Stability against breakup of α μ⁻ e⁻ e⁻

Four point charges move in continuous three-dimensional space, with H = Σ pᵢ²/2mᵢ + Σᵢ<ⱼ qᵢqⱼ/rᵢⱼ and ħ = 1. Particles 1 to 4 are α, μ⁻, e⁻, e⁻, with charges +2, −1, −1, −1 and masses 7294.3, 206.77, 1, 1 in electron masses, so that energies are in hartree. Only Coulomb forces act, and nothing decays. E is the bottom of the spectrum, at zero total momentum, with identical particles symmetric in space. Labels such as 12 name groups of particles. Is there a bound state, and by how much?

All bounds are rounded outwards (lower ones down, upper ones up). Percentages come from the printed numbers and, except the first trial function's, are rounded down.

By the HVZ theorem the continuum starts at the lowest breakup into two fragments. A trial energy proves binding only against lower bounds on those. A fragment with no attraction counts as 0, and a pair with attraction −g/r and ν = 1/mᵢ + 1/mⱼ has −g²/(2ν). Triples are bounded below by a verified local energy (Barta) or by their pairs. Upper bounds come from Gaussians or from their own breakups. Rounded outwards:
12 (α μ⁻): g = 2, ν = 1/7294.3 + 1/206.77, energy [−402.141, −402.140]
13 (α e⁻), 14: g = 2, ν = 1/7294.3 + 1, energy [−2.000, −1.999]
123 (α μ⁻ e⁻), 124: [−403.395, −402.640], at least 0.12% below its pair 12
134 (α e⁻ e⁻): [−2.910, −2.903], at least 45% below its pair 13

The breakups, up to symmetry, are:
fragments | their charges | energy
123 + 4 | 0, −1 | [−403.395, −402.640]
12 + 34 | +1, −2 | [−402.141, −402.140]
134 + 2 | 0, −1 | [−2.910, −2.903]
13 + 24 | +1, −2 | [−2.000, −1.999]
234 + 1 | −3, +2 | 0
The lowest is 123 + 4.

A first trial function is exp(−Σ aᵢⱼrᵢⱼ²), with a₁₂ = 46000, a₁₃ = a₁₄ = 0.12 and the rest zero. Its kinetic energy is (3/2)Σaν ≈ (3/2)(46000 × 0.004973 + 2 × 0.12 × 1.000) ≈ 343. Each ⟨1/r⟩ is √(8/(πΩ)), where Ω is the pair's resistance in a network of conductances aᵢⱼ: Ω₁₂ = 2.174×10⁻⁵, Ω₁₃ = Ω₁₄ = 8.333, Ω₂₃ = Ω₂₄ = 8.333, Ω₃₄ = 16.67. The potential energy is −2 × 342.2 − 4 × 0.5528 + 2 × 0.5528 + 0.3908 ≈ −685. The total, about −342, is 15% short of −403.395.

Sums of such Gaussians, symmetrized and with every aᵢⱼ locally optimized as a random search adds terms, under a growing cap on their widths, give in ball arithmetic the upper bounds U. Margins are relative, and rounded down.
Gaussians | U | margin below −403.395 | below −402.640 (no proof) | seconds
1 | −341.7 | −15.3% | −15.2% | 0.1
3 | −400.1 | −0.817% | −0.631% | 0.4
8 | −402.5 | −0.222% | −0.0348% | 1.2
20 | −402.649 | −0.185% | 0.00223% | 3.3
60 | −402.666 | −0.181% | 0.00645% | 7.2
200 | −402.668 | −0.181% | 0.00695% | 21
With one Gaussian, this search's gain over the function above is lost in the rounding.

The best U is 0.028 below the fragments' own upper bound, but two upper bounds prove nothing. Binding stays unproved until 123 + 4 can be shown to lie above −402.668. A separate splitting of H into triples gives E ≥ −403.5, so the binding energy is at most 0.860.

In the last trial state (⟨1/r⟩ is rounded so as to raise the energy, and ⟨r⟩ is uncertified):
pairs | qᵢqⱼ | ⟨1/r⟩ | ⟨r⟩ | ⟨r⟩ of the pair alone
12 | −2 | 402.14 | 0.00373 | 0.00373
13, 14 | −2 | 0.68433 | 2.68 | 0.750
23, 24 | +1 | 0.68433 | 2.68 | –
34 | +1 | 0.31254 | 4.36 | –